Casimir inequalities for a spin-(3/2, ½, 3/2) Heisenberg strip with three sites and two octagons per cell

Each cell n ∈ ℤ has spins aₙ, bₙ and cₙ of lengths 3/2, ½ and 3/2 (ħ = 1), and

H = Σₙ [aₙ·bₙ + bₙ·cₙ₊₁ + aₙ·cₙ + cₙ·aₙ₊₂].

Bound the ground-state energy per cell, e, in exact rationals by adding angular momenta.

Bounds and percentage ranges are rounded outwards (lower ends down, upper ends up), but a fraction's decimal after ≈ is rounded to the nearest. The gap and percentages come from the printed bounds.

Averaged over n, let x = ⟨aₙ·bₙ + bₙ·cₙ₊₁⟩/2, y = ⟨aₙ·cₙ⟩ and z = ⟨cₙ·aₙ₊₂⟩, so that e = 2x + y + z. A block here is two groups of spins, with one coupling inside each and one between them. The pairs in a group of total length A add up to [A(A + 1) − Σs(s + 1)]/2, and groups of lengths A ≥ B have a scalar product in [−B(A + 1), AB]. A block's lowest level, averaged over its images under the lattice's symmetries, is a linear inequality on the means, and a linear program combines these.

Single bonds give x ≥ −5/4, y ≥ −15/4 and z ≥ −15/4, so e ≥ −5/2 − 15/4 − 15/4 = −10.

Blocks of three spins:
- b₁·(a₁ + c₂) ≥ −½×(3 + 1), so x ≥ −1 (the last optimum had −5/4).
- c₁·(a₁ + a₃) ≥ −3/2×(3 + 1), so y + z ≥ −6 (was −15/2).
Then e = 2x + (y + z) ≥ −2 − 6 = −8. An optimal point is x = −1, y = −7/2, z = −5/2.

Blocks of four spins:
- a₃·(c₁ + b₃ + c₃) ≥ −3/2×(7/2 + 1), so x + y + z ≥ −27/4 (was −7).
Then e = x + (x + y + z) ≥ −1 − 27/4 = −31/4 = −7.75. An optimal point is x = −1, y = −7/2, z = −9/4. Such blocks of five or six gain nothing in x, y and z alone.

All two-group blocks of up to six among nine consecutive spins (ordered a₁, b₁, c₁, a₂, …), with 17 unknowns, stay at −31/4.

From above, take products of blocks in which two groups at full length are coupled to their least total spin. The projection theorem gives the moments, and a bond between blocks has their product. Periods of 1, 2 and 3 cells were searched.
- Single spins, repeated every two cells: point a₁, b₂, c₂ up and b₁, c₁, a₂ down. Then x = −3/4, y = −9/4 and z = −9/4, so e ≤ −6.
- Pairs: nothing lower was found.
- Up to five spins, repeated every two cells: couple a₁ + c₂ (spin 3) with b₁ to total spin 5/2, pointing up, so that, for example, ⟨a₁·b₁⟩ = −1, ⟨aᶻ₁⟩ = 10/7 and ⟨bᶻ₁⟩ = −5/14; likewise a₂ + c₃ with b₂, pointing down. Then x = −1, y = −100/49 and z = −100/49, so e ≤ −298/49 ≈ −6.0816.

Numerically, locally translation-invariant density matrices on 7 spins certify e ≥ −7.719 (1 s for the best cluster tried), and a matrix-product state of bond dimension 32 certifies e ≤ −7.201 (2 s). The gap between the rational bounds −31/4 and −298/49 is 1.67, about 23% of |e| ≈ 7.201. By the numerical bounds, the rational lower bound's own error is 1 to 33% of that gap.

The matrix-product state has x = −0.900, y = −2.712 and z = −2.689 (uncertified). Its excess over −31/4, which includes its own error, is the sum of each inequality's slack times its multiplier:

inequality | slack | multiplier | product
x ≥ −1 | 0.100 | 1 | 0.100
x + y + z ≥ −27/4 | 0.449 | 1 | 0.449

These products, from the rounded means, add up to 0.549.

With coupling J on the z bonds, e = 2x + y + Jz. Other blocks then matter too:
- a₁·(b₁ + c₁) ≥ −3/2×(2 + 1), so x + y ≥ −9/2.
- a₃·(c₁ + b₃) ≥ −3/2×(2 + 1), so x + z ≥ −9/2.

J | optimal x, y, z | e ≥
0 to 1 | −1, −7/2, −9/4 | −11/2 − (9/4)J
1 to 2 | −1, −9/4, −7/2 | −17/4 − (7/2)J
2 to 4 | −3/4, −9/4, −15/4 | −15/4 − (15/4)J